Sturmian bounds for Li₂He₂H₄¹³⁺ as an evenly spaced chain

Nuclei 1–8, of charges 1, 1, 2, 3, 3, 2, 1, 1, are fixed on the z axis at 0, 0.5, 1, 1.5, 2, 2.5, 3 and 3.5. An electron in ℝ³, at distances r₁, …, r₈ from them, has H = −½Δ − 1/r₁ − 1/r₂ − 2/r₃ − 3/r₄ − 3/r₅ − 2/r₆ − 1/r₇ − 1/r₈ in atomic units. We enclose its ground energy E.

Bounds are rounded outwards (lower ones down, upper ones up), and the ratios Mv/v up for E's lower bound and down for its upper one. Gaps and percentages of −E come from the printed bounds.

The point group D∞h makes the sites within {1,8}, {2,7}, {3,6} and {4,5} equivalent. The table gives the distances Rᵢⱼ, the potential of the other charges Zⱼ, and ⟨H⟩ (rounded up) in each nucleus's own 1s orbital. Distances, overlaps and matrices are shown rounded, but used unrounded.
site | to 1 | to 2 | to 3 | to 4 | to 5 | to 6 | to 7 | to 8 | Σ Zⱼ/Rᵢⱼ | 1s energy
1 | 0 | 0.5 | 1 | 1.5 | 2 | 2.5 | 3 | 3.5 | 8.92 | −7.41
2 | 0.5 | 0 | 0.5 | 1 | 1.5 | 2 | 2.5 | 3 | 12.7 | −8.79
3 | 1 | 0.5 | 0 | 0.5 | 1 | 1.5 | 2 | 2.5 | 14.2 | −13.8
4 | 1.5 | 1 | 0.5 | 0 | 0.5 | 1 | 1.5 | 2 | 14.8 | −18.0
Site 4 gives E ≤ −18.0, and merging all 14 units of charge gives E ≥ −98.

In the inner product of −½Δ + k²/2, k/rᵢ = Σₙ Pᵢₙ/n, where Pᵢₙ projects on the n² Sturmians of shell n about site i (hydrogen orbitals, all with exponent k). So H ≥ −k²/2 exactly when K = Σ ZᵢPᵢₙ/n is at most k (Birman–Schwinger). Past shell N, replacing 1/n by 1/(N+1) raises K and gives a lower bound on E, while replacing it by 0 gives an upper bound. As Σₙ Pᵢₙ = 1, either leaves a finite matrix.

For N = 1, K ≤ 7 + ½Σ ZᵢPᵢ₁, and that sum's nonzero eigenvalues are those of Mᵢⱼ = S(Rᵢⱼ)Zⱼ, with the overlap S(R) = (1+kR)e^(−kR). For a positive v, the top one lies between the least and greatest (Mv)ᵢ/vᵢ (Collatz–Wielandt). At k = 8.7, S(0.5) = 0.069, S(1) = 0.0016 and the rest are under 0.0005. Here are M, with its columns summed over equivalent sites, and a v:
M | 1,8 | 2,7 | 3,6 | 4,5 | v | Mv/v
1 | 1.000 | 0.069 | 0.003 | <0.001 | 1 | 1.073
2 | 0.069 | 1.000 | 0.138 | 0.005 | 1 | 1.213
3 | 0.002 | 0.069 | 2.000 | 0.212 | 1 | 2.283
4 | <0.001 | 0.002 | 0.141 | 3.207 | 1 | 3.351
So K ≤ 7 + 3.351/2 ≤ 8.7, and E ≥ −37.845.
For the upper bound, K ≥ Σ ZᵢPᵢ₁. At k = 4.4, S(0.5) = 0.355, S(1) = 0.066, S(1.5) = 0.010, S(2) = 0.0015 and the rest are under 0.0005. Here are M, with its columns summed over equivalent sites, and a v:
M | 1,8 | 2,7 | 3,6 | 4,5 | v | Mv/v
1 | 1.000 | 0.355 | 0.133 | 0.035 | 0 | –
2 | 0.355 | 1.000 | 0.712 | 0.230 | 0 | –
3 | 0.066 | 0.356 | 2.021 | 1.263 | 1 | 4.545
4 | 0.012 | 0.077 | 0.842 | 4.064 | 2 | 4.484
So K reaches 4.484 ≥ 4.4, and E ≤ −9.68.

More shells, with k tuned, give these bounds in interval arithmetic. Only functions invariant under D∞h are needed, as the ground state is positive.
N | functions | tail 14/(N+1) | lower | upper | gap/(−E) | time
1 | 4 | 7 | −37.2 | −10.0 | 138% | 20 ms
2 | 12 | 14/3 | −25.4 | −13.4 | 61% | 10 ms
3 | 24 | 7/2 | −22.2 | −15.9 | 32% | 20 ms
4 | 40 | 14/5 | −20.9 | −17.2 | 19% | 20 ms
6 | 84 | 2 | −20.1 | −18.7 | 7.1% | 20 ms
8 | 144 | 14/9 | −19.86 | −19.41 | 2.3% | 40 ms
12 | 312 | 14/13 | −19.78 | −19.67 | 0.56% | 70 ms
16 | 544 | 14/17 | −19.758 | −19.714 | 0.22% | 0.2 s
20 | 840 | 2/3 | −19.751 | −19.727 | 0.12% | 0.6 s
From N = 12 to 20 the gap falls like N^−3.0. The upper bound passes site 4's −18.0 by N = 6. An uncertified Ritz calculation in 416 Gaussians gives −19.742.

A cut only misprices the weight beyond it. Here, uncertified, are the N = 20 trial state's weights ⟨Pᵢₙ⟩ in percent, the Gaussians' ⟨1/rᵢ⟩ = −∂E/∂Zᵢ, and the same derivative of the N = 2 lower bound.
site | n=1 | 2 | 3 | 4 | 5 | 6 | 7 | 8 | 9 | n>9 | ⟨1/rᵢ⟩ | at N=2
1 | <0.1 | 0.1 | 0.5 | 3.0 | 9.6 | 18.6 | 22.1 | 16.7 | 9.6 | 19.8 | 0.585 | 1.98
2 | 0.2 | 1.8 | 8.0 | 18.8 | 25.2 | 19.9 | 10.5 | 5.3 | 3.0 | 7.3 | 0.840 | 1.99
3 | 6.4 | 18.5 | 29.9 | 23.2 | 11.1 | 4.5 | 2.1 | 1.2 | 0.7 | 2.4 | 1.48 | 2.22
4 | 49.1 | 29.3 | 15.3 | 3.3 | 1.5 | 0.5 | 0.2 | 0.2 | 0.1 | 0.5 | 2.97 | 4.25
So ⟨−½Δ⟩ ≈ −19.74 + 2×0.585 + 2×0.840 + 4×1.48 + 6×2.97 ≈ 6.9. Cutting only some sites from 20 shells to 2 drops the lower bound from −19.76 to −21.52 for {1,8} (8.9% of −E), −21.02 for {2,7} (6.4%), −20.84 for {3,6} (5.5%) and −20.01 for {4,5} (1.3%).

Changing the charge of {4,5}, at N = 20:
charge | E
0.75 | [−9.2509, −9.2438]
1.5 | [−12.0561, −12.0492]
2.25 | [−15.579, −15.567]
3 | [−19.751, −19.727]
3.75 | [−24.473, −24.430]
4.5 | [−29.674, −29.603]
E is concave in it, with slope −2⟨1/r₄⟩. So the chords from 3 to 2.25 and 3.75 prove 2.7 ≤ ⟨1/r₄⟩ ≤ 3.17.